A ground-state bootstrap for a spin-½ chain with YIY, YY, X and Z terms

Each site n ∈ ℤ has a spin ½, with Pauli matrices Xₙ, Yₙ, Zₙ, and

H = Σₙ [YₙYₙ₊₂ + 0.5 YₙYₙ₊₁ + 2 Xₙ + 0.25 Zₙ].

Without a trial state, bound ⟨YₙYₙ₊₁⟩ and the energy per site, e, in every translation-invariant ground state.

Bounds are rounded outwards (lower ones down, upper ones up). Widths and percentages come from the printed bounds.

A ground state is stationary and no local operator A can lower its energy, so ⟨[H, A]⟩ = 0 and ⟨A†[H, A]⟩ ≥ 0. Here

[H, Xₙ] = 2i(0.25Yₙ − 0.5Yₙ₋₁Zₙ − 0.5ZₙYₙ₊₁ − Yₙ₋₂Zₙ − ZₙYₙ₊₂),
[H, Yₙ] = 2i(−0.25Xₙ + 2Zₙ),
[H, Zₙ] = 2i(−2Yₙ + 0.5Yₙ₋₁Xₙ + 0.5XₙYₙ₊₁ + Yₙ₋₂Xₙ + XₙYₙ₊₂).

A semidefinite program over locally translation-invariant density matrices on four spins gives only ⟨YₙYₙ₊₁⟩ ≥ −1. Each line adds one equation, or the real part of one inequality, rescaled and with its strings translated to the origin. It was picked for its gain and brevity, from up to 12 violated ones tried at that step. Its value at the previous optimum and the program's new bound follow.
- A = 2X₁X₂ + Z₁Z₂: ⟨4X₁ + 2Z₁ − 3Y₁Y₂ + 16Y₁Y₃ − 8Y₁Y₄⟩ ≤ 0 (was 27.00), and now ⟨YₙYₙ₊₁⟩ ≥ −0.576.
- A = X₁Y₂ − iX₁Z₂: ⟨16X₁ + 3Z₁ + 8Y₁Y₂ + 2Z₁X₂ + 24Y₁Y₃ + 8Y₁X₂Y₃ + 4Y₁Y₂X₃ + 8Y₁Y₃X₄⟩ ≤ −16 (was −6.68), and now ⟨YₙYₙ₊₁⟩ ≥ −0.378.
- A = Y₁ − iZ₁: ⟨16X₁ + Z₁ + 4Y₁Y₂ + 8Y₁Y₃⟩ ≤ −16 (was −6.27), and now ⟨YₙYₙ₊₁⟩ ≥ −0.289.
- A = Z₁Y₂: ⟨2X₁ − 8Y₁Y₂ − Z₁X₂ + 8Z₁Z₂ + 4X₁Y₂Y₃ + 2Y₁X₂Y₃ + 4Y₁X₃Y₄⟩ = 0 (was 3.73), and now ⟨YₙYₙ₊₁⟩ ≥ −0.195.

Starting afresh from ⟨YₙYₙ₊₁⟩ ≤ 1:
- A = 3X₁X₂ − Z₁Z₂: ⟨8X₁ + 9Z₁ + 44Y₁Y₂ + 92Y₁Y₃ + 24Y₁Y₄⟩ ≤ 0 (was 160.00), and now ⟨YₙYₙ₊₁⟩ ≤ 0.487.
- A = X₁ + 2iY₂ + 2Z₂: ⟨64X₁ + 9Z₁ − 2X₁X₂ + 16X₁Z₂ + 18Y₁Y₂ + 8Z₁X₂ + 40Y₁Y₃ + 4Y₁Z₂Y₃ + 8Z₁Y₂Y₃ + 8Y₁Z₃Y₄⟩ ≤ −64 (was −4.74), and now ⟨YₙYₙ₊₁⟩ ≤ 0.247.
- A = Y₁Z₂: ⟨2X₁ − X₁Z₂ − 8Y₁Y₂ + 8Z₁Z₂ + 2Y₁X₂Y₃ + 4Y₁Y₂X₃ + 4Y₁X₂Y₄⟩ = 0 (was −4.80), and now ⟨YₙYₙ₊₁⟩ ≤ 0.167.
- A = 2Y₂ − 2iZ₂ − X₁Y₂: ⟨20X₁ + 3Z₁ − 16X₁X₂ − 2X₁Z₂ + 10Y₁Y₂ + 4Z₁Z₂ + 20Y₁Y₃⟩ ≤ −32 (was −24.91), and now ⟨YₙYₙ₊₁⟩ ≤ 0.113.

Starting afresh from e ≤ 2.351:
- A = 2Y₁Y₂ − 2iZ₁Y₂ − Z₁Z₂: ⟨52X₁ + 3Z₁ + 24X₁X₂ + 2X₁Z₂ + 5Y₁Y₂ + 12Y₁Y₃ + 4Y₁X₂Y₃ + 2Y₁Y₂X₃ + 4Y₁Y₃X₄⟩ ≤ −24 (was 70.71), and now e ≤ 0.164.
- A = Y₂ − iZ₂ − X₁Y₂: ⟨8X₁ + 3Z₁ − 16X₁X₂ − 2X₁Z₂ + 8Y₁Y₂ + 4Z₁Z₂ + 16Y₁Y₃⟩ ≤ −16 (was 18.05), and now e ≤ −1.374.
- A = Y₁ − iZ₁: ⟨16X₁ + Z₁ + 4Y₁Y₂ + 8Y₁Y₃⟩ ≤ −16 (was −10.92), and now e ≤ −1.949.

The state may be averaged over complex conjugation and over the Pauli strings that commute with H, which settles many equations. With the remaining ones that fit the window (for single strings A within it), and the inequalities of all A on k adjacent spins, the bounds are as follows. Widths are those of e, relative to the estimate |e| ≈ 2.1579 from the trial state below.

spins | k | equations | ⟨YₙYₙ₊₁⟩ | e | width / |e| | time
3 | 1 | 2 | −0.324 to 0.207 | −2.272 to −2.015 | 12% | 0.08 s
4 | 2 | 8 | −0.173 to 0.064 | −2.257 to −2.031 | 10% | 0.2 s
5 | 3 | 36 | −0.141 to −0.004 | −2.1830 to −2.085 | 4.5% | 2 s
6 | 3 | 152 | −0.109 to −0.017 | −2.180 to −2.085 | 4.4% | 39 s

A matrix-product state of bond dimension 32 has ⟨YₙYₙ₊₁⟩ = −0.0652 and proves e ≤ −2.1579. On five spins:

conditions | ⟨YₙYₙ₊₁⟩
equations only | −0.571 to 0.742
equations, k = 1 | −0.171 to 0.023
equations, k = 2 | −0.164 to 0.013
equations, k = 3 | −0.141 to −0.004
e ≤ −2.1579 only | −0.171 to 0.019
equations, k = 3, e ≤ −2.1579 | −0.120 to −0.028

The interval from commutators, of width 0.137, is 1.4 times narrower than the one from the trial energy, of width 0.190. On five spins positivity alone gives e ≥ −2.1864, and commutators raise that to −2.1830, closing about 12% of its gap to −2.1579. Without a trial state, the best bounds are −0.109 ≤ ⟨YₙYₙ₊₁⟩ ≤ −0.017 and −2.180 ≤ e ≤ −2.085. They come from the first table's row for six spins. The programs' certificates are not printed.